Energy bounds for the spin-½ transverse-field Ising chain with bonds from the substitution A → AABB, B → A

An infinite chain has spins Sₙ of length ½ (ħ = 1). A bond of type A adds −SˣₙSˣₙ₊₁ to H, and one of type B adds −0.75 SˣₙSˣₙ₊₁. Each site adds −0.75 Sᶻₙ. The letters are those of the infinite word that A → AABB, B → A generates. Bound the ground-state energy per site, e.

Bounds are rounded outwards (lower ones down, upper ones up). Gaps come from the printed bounds.

The word begins AABBAABBAAAABBAABBAAAABB. The letter counts transform by [[2, 1], [2, 0]], with leading eigenvalue 1 + √3, so A and B have frequencies √3/3 and (3 − √3)/3. Counting longer words in the substituted ones gives theirs likewise. Share each term equally among the windows of three spins that hold it. H is the sum of the windows' operators, so e is at least the mean of their lowest levels.

bonds | frequency | operator | lowest level
AA | (−1 + √3)/2 | −0.5 Sˣ₁Sˣ₂ − 0.5 Sˣ₂Sˣ₃ − 0.25 Sᶻ₁ − 0.25 Sᶻ₂ − 0.25 Sᶻ₃ | −0.4367
AB | (3 − √3)/6 | −0.5 Sˣ₁Sˣ₂ − 0.375 Sˣ₂Sˣ₃ − 0.25 Sᶻ₁ − 0.25 Sᶻ₂ − 0.25 Sᶻ₃ | −0.4232
BA | (3 − √3)/6 | −0.375 Sˣ₁Sˣ₂ − 0.5 Sˣ₂Sˣ₃ − 0.25 Sᶻ₁ − 0.25 Sᶻ₂ − 0.25 Sᶻ₃ | −0.4232
BB | (3 − √3)/6 | −0.375 Sˣ₁Sˣ₂ − 0.375 Sˣ₂Sˣ₃ − 0.25 Sᶻ₁ − 0.25 Sᶻ₂ − 0.25 Sᶻ₃ | −0.4100

So e ≥ −0.4254.

On four spins equal shares give −0.4207. Shares may depend on the word, if they still add up along the chain. These optimized and rounded ones do better:

bonds | frequency | operator | lowest level
AAA | (−3 + 2√3)/3 | −0.25 Sˣ₁Sˣ₂ − 0.5 Sˣ₂Sˣ₃ − 0.25 Sˣ₃Sˣ₄ − 0.05 Sᶻ₁ − 0.35 Sᶻ₂ − 0.3 Sᶻ₃ − 0.05 Sᶻ₄ | −0.42298
AAB | (3 − √3)/6 | −0.25 Sˣ₁Sˣ₂ − 0.55 Sˣ₂Sˣ₃ − 0.2 Sˣ₃Sˣ₄ − 0.05 Sᶻ₁ − 0.35 Sᶻ₂ − 0.4 Sᶻ₃ − 0.05 Sᶻ₄ | −0.46729
ABB | (3 − √3)/6 | −0.2 Sˣ₁Sˣ₂ − 0.35 Sˣ₂Sˣ₃ − 0.2 Sˣ₃Sˣ₄ − 0.05 Sᶻ₁ − 0.3 Sᶻ₂ − 0.3 Sᶻ₃ | −0.35526
BAA | (3 − √3)/6 | −0.2 Sˣ₁Sˣ₂ − 0.55 Sˣ₂Sˣ₃ − 0.25 Sˣ₃Sˣ₄ − 0.05 Sᶻ₁ − 0.4 Sᶻ₂ − 0.3 Sᶻ₃ − 0.05 Sᶻ₄ | −0.44575
BBA | (3 − √3)/6 | −0.2 Sˣ₁Sˣ₂ − 0.35 Sˣ₂Sˣ₃ − 0.2 Sˣ₃Sˣ₄ − 0.35 Sᶻ₂ − 0.3 Sᶻ₃ − 0.05 Sᶻ₄ | −0.37770

So e ≥ −0.4133.

From above, cut the chain into blocks in symmetrized ground states, so that cut bonds average to zero. For example, open blocks have ground energies −0.791 for A, −0.773 for B, −1.626 for AAA, −1.608 for AAB and −1.589 for ABB. Optimized cuts give e ≤ −0.391 for blocks of up to 2 spins, −0.4011 for 4, −0.4045 for 6, −0.4054 for 8, −0.4070 for 10, −0.4071 for 12 and −0.4077 for 14. With up to six, the main blocks are AAAAB (23% of the spins), BAAAA (23%) and BAAB (12%). After 7 substitutions A and B become blocks of 1552 and 568 spins that tile the chain with the frequencies of A and B. On them, matrix-product states of bond dimension 16 have energies of at most −635.907 and −232.694, so the mean energy over the mean length gives e ≤ −0.40972.

In the optimized lower bounds below, each window may pass to the next any operator on their common spins, which can beat the shares printed above. A gap is the distance to −0.40972, as a fraction of |e| ≈ 0.40972.

spins | words | equal shares | gap | optimized | gap | time
3 | 4 | −0.4254 | 3.8% | −0.4181 | 2.0% | 0.1 s
4 | 5 | −0.4207 | 2.7% | −0.4128 | 0.75% | 0.2 s
5 | 7 | −0.4181 | 2.0% | −0.4110 | 0.31% | 0.4 s
6 | 8 | −0.4165 | 1.7% | −0.41026 | 0.13% | 3 s

Hence −0.41026 ≤ e ≤ −0.40972. The lower bound comes from the optimized windows of six spins in this table, by a separate certificate that is not printed.